A one-dimensional complex A₂BC with contact forces

The real line holds two bosons A of mass 3 and charge −1, one particle B of mass 5 and charge 1 and one particle C of mass 1 and charge 1. H = Σpᵢ²/2mᵢ + Σgᵢⱼδ(xᵢ − xⱼ) over six pairs (ħ = 1), with the charges' products g(AA) = 1, g(AB) = −1, g(AC) = −1 and g(BC) = 1. Is A₂BC stable, and where is the bottom E of its spectrum?

Decimal bounds, including those on the margin of stability, are rounded outwards (lower ones down, upper ones up). Percentages come from the printed bounds.

A pair of reduced mass μ has the cusp exp(−κ|x|), with κ = −μg: κ(AA) = −1 × 3/2 = −3/2, κ(AB) = 1 × 15/8 = 15/8, κ(AC) = 1 × 3/4 = 3/4 and κ(BC) = −1 × 5/6 = −5/6. So AB is bound at −½ × 15/8 × 1 = −15/16 and AC is bound at −½ × 3/4 × 1 = −3/8.

Hall–Post: the internal kinetic energy is the sum of the pairs' relative ones with weights (mᵢ + mⱼ)/12, and each weight divides that pair's energy. Dropping the AA and BC repulsion leaves E ≥ −2 × (15/16)/(2/3) − 2 × (3/8)/(1/3) = −81/16 = −5.0625.

Barta: E is at least the least Hψ/ψ of any positive ψ. The product ψ of the six cusps cancels every δ, and decays in each gap at the rate a = Σκ of the pairs spanning it. With vᵢ = −∂ᵢ ln ψ/mᵢ, the six orderings up to reflection have
ordering | a | v | Hψ/ψ = −Σ½mv² | probability
AABC | 9/8, 21/4, 2/3 | −3/8, −11/8, 11/12, 2/3 | −27/128 − 363/128 − 605/288 − 2/9 = −1031/192 | 0.0244
AACB | 9/8, 21/4, 35/12 | −3/8, −11/8, 7/3, 7/12 | −27/128 − 363/128 − 49/18 − 245/288 = −1271/192 | 0.0056
ABAC | 9/8, 7/24, 2/3 | −3/8, 1/6, −1/8, 2/3 | −27/128 − 5/72 − 3/128 − 2/9 = −101/192 | 0.4395
ABCA | 9/8, 7/24, 9/8 | −3/8, 1/6, −5/6, 3/8 | −27/128 − 5/72 − 25/72 − 27/128 = −161/192 | 0.2605
ACAB | 9/8, 7/24, 35/12 | −3/8, 5/6, −7/8, 7/12 | −27/128 − 25/72 − 147/128 − 245/288 = −491/192 | 0.1005
BAAC | 35/12, 7/24, 2/3 | −7/12, 7/8, −1/8, 2/3 | −245/288 − 147/128 − 3/128 − 2/9 = −431/192 | 0.1695
The least value, in AACB, proves E ≥ −1271/192 ≥ −6.6198. The probabilities go as 1/Πa, and averaging with their unrounded values gives E ≤ −1.2551.

The v need not be a gradient. Squaring ∂ᵢ + mᵢvᵢ proves E ≥ −max Σ½mv² whenever the separation speeds of two neighbours, before and after their exchange, add up to at least −2g: −2 for AA, 2 for AB, 2 for AC and −2 for BC. The optimum rounds to this, with v reversed and negated in mirror images.
ordering | v | Σ½mv²
AABC | 0, −0.93, 0.53, 0.14 | 2.0094
AACB | 0, −0.64, 1.66, 0.05 | 1.99845
ABAC | −0.82, −0.04, 0.5, 1.12 | 2.0148
ABCA | −0.8, 0.25, −0.75, 0.63 | 1.99285
ACAB | −0.75, −0.01, −0.31, 0.64 | 2.01195
BAAC | −0.48, 0.74, −0.26, 1 | 1.9988
In BAAC, for instance, BA has 1.22 + 0.78 = 2 with ABAC, AA has 2 × (−1) = −2 and AC has 1.26 + 0.74 = 2 with BACA. Hence E ≥ −2.0148.

For an upper bound, let the rate in a gap depend freely on the two groups that it separates: a = 1.8 for A–ABC, 2.8 for B–A₂C, 0.91 for C–A₂B, 4.5 for A₂–BC and 1.2 for AB–AC.
ordering | probability | v | Σ½mv² | contacts Σga
AABC | 0.0943 | −0.6, −0.9, 0.718, 0.91 | 3.458 | 1.8 − 4.5 + 0.91 = −1.79
AACB | 0.0307 | −0.6, −0.9, 1.7, 0.56 | 3.984 | 1.8 − 4.5 + 2.8 = 0.1
ABAC | 0.3538 | −0.6, 0.12, 29/300, 0.91 | 1.004 | −1.8 − 1.2 − 0.91 = −3.91
ABCA | 0.1788 | −0.6, 0.12, −0.6, 0.6 | 1.296 | −1.8 + 1.2 − 1.8 = −2.4
ACAB | 0.1150 | −0.6, 0.6, −8/15, 0.56 | 1.931 | −1.8 − 1.2 − 2.8 = −5.8
BAAC | 0.2274 | −0.56, 8/15, 29/300, 0.91 | 1.639 | −2.8 + 1.2 − 0.91 = −2.51
The unrounded entries give E ≤ −1.5859, and sums of 3, 8 and 24 such functions, with identical particles told apart and then symmetrized, give −1.6055, −1.6584 and −1.6828 (1.1 s).

Against E ≤ −1.6828, relative gaps are 201% for Hall–Post, 293% for Barta and 19% for the unrounded v, whose bound is −2.0051 (10 ms). Dropping the AA repulsion lowers that to −2.524. Dropping the BC repulsion lowers that to −2.508. Uncertified, the optimum's multipliers (and the trial state) give probability 0.222 (0.326) to ABAC, 0.223 (0.206) to BAAC and 0.131 (0.158) to ABCA, the trial state's three likeliest orderings, while ⟨δ⟩ is 0.05 (0.42) for AA, 1.44 (1.43) for AB, 0.69 (0.66) for AC and 0.21 (0.38) for BC.

The same bound on the fragments gives thresholds of at least −1.5429 for C + A₂B, −21/16 for AB + AC, at least −1.1064 for A + ABC, at least −0.8188 for B + A₂C and 0 for A₂ + BC. So A₂BC is stable, by at least 0.1399, or about 8.3% of |E|.